A spin-5 Bose gas with collision energies 2, 2, 3, 7, 0, 3: bounds for all particle numbers

N bosons of spin f = 5 share one spatial mode, so each has 11 states. With n_F the number of pairs of total spin F = 0, 2, 4, 6, 8, 10,
H = 2 n₀ + 2 n₂ + 3 n₄ + 7 n₆ + 3 n₁₀.
Bound the ground-state energy E_N for every N, and the energy per pair e = lim 2E_N/N².

Bounds are rounded outwards (lower ones down, upper ones up). Gaps and percentages come from the printed numbers.

The energy per pair is linear in the fractions x_F of pairs with each F, and any condensate bounds it from above. In one Zeeman state the x_F are squared Clebsch–Gordan coefficients, and the energies are about 3 for |5⟩, 1.579 for |4⟩, 3.560 for |3⟩, 3.107 for |2⟩, 2.868 for |1⟩ and 2.822 for |0⟩. The lowest has x = (0, 0, 0, 0, 9/19, 10/19). Among all superpositions of two Zeeman states, the following have the two lowest interior minima. The state √p |4⟩ + √(1 − p) |−1⟩ has at most (30/19) p² + 2.8677 (1 − p)² + 2.9549 p(1 − p), which is at most 1.573 at p = 0.932. The state √p |5⟩ + √(1 − p) |2⟩ has at most 3 p² + 3.1066 (1 − p)² + (24/19) p(1 − p), which is at most 1.842 at p = 0.511. A search over all 11 amplitudes finds nothing below the best of these, so e ≤ 1.573, with x ≈ (0, 0.0008, 0.0538, 0.0017, 0.4780, 0.4657).

For k = 1, …, 10, the rank-k multipole's square, N + 2 Σ R_k(F) n_F with the 6j symbol R_k(F) = 11{5 5 F; 5 5 k}, isn't negative. So G_k = Σ R_k(F) x_F ≥ −1/(N − 1), which tends to 0. Minimizing over the x_F under such conditions bounds e from below. Start from e ≥ 0 at x₈ = 1, and each time impose the violated one that gains most.
1. G₃ = (−2730 x₀ − 1232 x₂ + 805 x₄ + 1036 x₆ − 924 x₈ + 900 x₁₀)/2730 is −22/65 there. Imposing G₃ ≥ 0 gives e ≥ 1.519, at x₈ = 75/152 and x₁₀ = 77/152. In its place, G₂ (which was −0.45) would give 0.617.
All 10 now hold. As Σ x_F = 1,
2 x₀ + 2 x₂ + 3 x₄ + 7 x₆ + 3 x₁₀ = 231/152 + (1365/304) G₃ + (1511/304) x₀ + (381/152) x₂ + (5/32) x₄ + (287/76) x₆,
so for every N, (231/152) N(N − 1) − (1365/304) N ≤ 2E_N ≤ 1.573 N(N − 1).

Unrounded, the best condensate has, for k ≤ 8, G₁ ≈ 0.45, G₂ ≈ 0.064, G₃ ≈ 0.0079, G₄ ≈ 0.12, G₅ ≈ 0.24, G₆ ≈ 0.18, G₇ ≈ 0.059, G₈ ≈ 0.032. With its energy rounded up to 1.573, the excess of 0.054 over 1.519 comes from the certificate's terms (multiplier times value in the unrounded state), led by (1365/304)·0.00789 for G₃ (66%), (5/32)·0.0538 for x₄ (16%), (287/76)·0.00171 for x₆ (12%) and (381/152)·0.000808 for x₂ (4%). The other 2% is rounding.

Any q of the bosons have at least the q-particle ground energy, so that energy per pair also bounds e. It can be taken for the plain H, or after subtracting the best multiples of the G_k.
q | levels | e ≥, plain | e ≥, with G_k | gap | time
2 | 6 | 0.000 | 1.519 | 4.0% | 2 ms
3 | 18 | 0.789 | 1.519 | 4.0% | 50 ms
4 | 55 | 1.052 | 1.519 | 4.0% | 90 ms
6 | 338 | 1.263 | 1.519 | 4.0% | 0.2 s
Gaps are shares of 193/66 − 1.573, the gain over the mean pair energy. So 1.519 ≤ e ≤ 1.573. With the energy capped at that upper bound, the linear program proves that the optimal condensate has x₀ ≤ 0.011 and a spin per boson, √(30 G₁), of 2.53 to 4.00.

At finite N, the bounds on E_N are:
N | ≥ (same certificate) | ≥ (linear program at this N) | ≤ (diagonalization) | ≤ (condensate)
5 | 3.9 | 5.1 | 11.9 | 15.8
6 | 9.3 | 10.2 | 19.0 | 23.6
8 | 24.5 | 24.7 | 37.9 | 44.1
9 | 34.5 | 34.5 | 49.8 | 56.7
12 | 73.3 | 73.3 | 94.8 | 103.9